Proving the ground-state spin of a star with 5 arms as a hopping varies

The six sites have one orbital each, and the five bonds are 1–2, 1–3, 1–4, 1–5 and 1–6. The Hamiltonian is H = −t Σ hᵢⱼ + U Σ nᵢ↑nᵢ↓, where hᵢⱼ = Σσ (c†ᵢσ cⱼσ + h.c.) hops along a bond. Here t = 1 and U = 4, so energies are in units of t.

Let H(λ) be this Hamiltonian with the hopping on 1–2 multiplied by λ. E(S) is the finite model's lowest energy with five electrons and total spin S. Which spin is lowest at each point of 1.2 ≤ λ ≤ 2.4?

Lower bounds are rounded down, intervals where the spin is proved are rounded inwards, and those that contain a crossing outwards. Percentages come from the printed intervals.

Values on a grid prove nothing in between, but each E is a minimum of functions linear in λ, and so is concave. It therefore lies above the chord through any two lower bounds, between their points, and below the straight line ⟨H(λ)⟩ of any one trial state, whose slope is that state's hopping energy on the scaled bonds per unit λ. The lower bounds below come from verified Cholesky factorizations (the numbers of multiplets are 210 for S = 1/2 and 84 for S = 3/2; 0.1 s in all), and the lines from the lowest state at each point, rounded upwards.

λ | E(1/2) ≥ | line above E(1/2) | E(3/2) ≥ | line above E(3/2) | other spins ≥
1.2 | −3.3313 | −2.1934 − 0.9481λ | −3.2432 | −1.826 − 1.1808λ | −2.3324
1.6 | −3.7493 | −1.9362 − 1.133λ | −3.7334 | −1.7021 − 1.2694λ | −2.5613
1.75 | −3.9236 | −1.8398 − 1.1906λ | −3.9263 | −1.6479 − 1.3018λ | −2.6576
2 | −4.2322 | −1.6791 − 1.2765λ | −4.2584 | −1.5489 − 1.3546λ | −2.8285
2.4 | −4.7670 | −1.4221 − 1.3936λ | −4.8166 | −1.371 − 1.4356λ | −3.1241

The lines above E(3/2) from λ = 2 and 2.4 meet at λ ≈ 2.196296, at a height of −4.5240. The nearest rival chord, under E(1/2), is at −4.4946 there and clears both ends too, so S = 3/2 on that whole interval. Between λ = 1.6 and 1.75, the chord under E(3/2) minus the line −1.9362 − 1.133λ above E(1/2) goes from 0.0156 to −0.00735, which gives S = 1/2 from 1.6 up to 1.701. Between λ = 1.75 and 1.6, the chord under E(1/2) minus the line −1.6479 − 1.3018λ above E(3/2) goes from 0.00245 to −0.01852, which gives S = 3/2 from 1.75 down to 1.733. The points were chosen one at a time, each near the middle of a long stretch that was still open. Using every interval's chords and the lines from its two ends, they decide this much:

point added | proved | share of the range left open
1.2 and 2.4 | S = 1/2 on (1.2, 1.44); S = 3/2 on (2.2, 2.4) | 63%
2 | S = 1/2 on (1.2, 1.47); S = 3/2 on (1.89, 2.4) | 35%
1.6 | S = 1/2 on (1.2, 1.68); S = 3/2 on (1.83, 2.4) | 13%
1.75 | S = 1/2 on (1.2, 1.719); S = 3/2 on (1.733, 2.4) | 1.2%

The doublet and the quartet cross somewhere in 1.719 ≤ λ ≤ 1.733. At λ = 1.75 their lines' slopes are −1.1906 and −1.3018, so raising λ favours the quartet.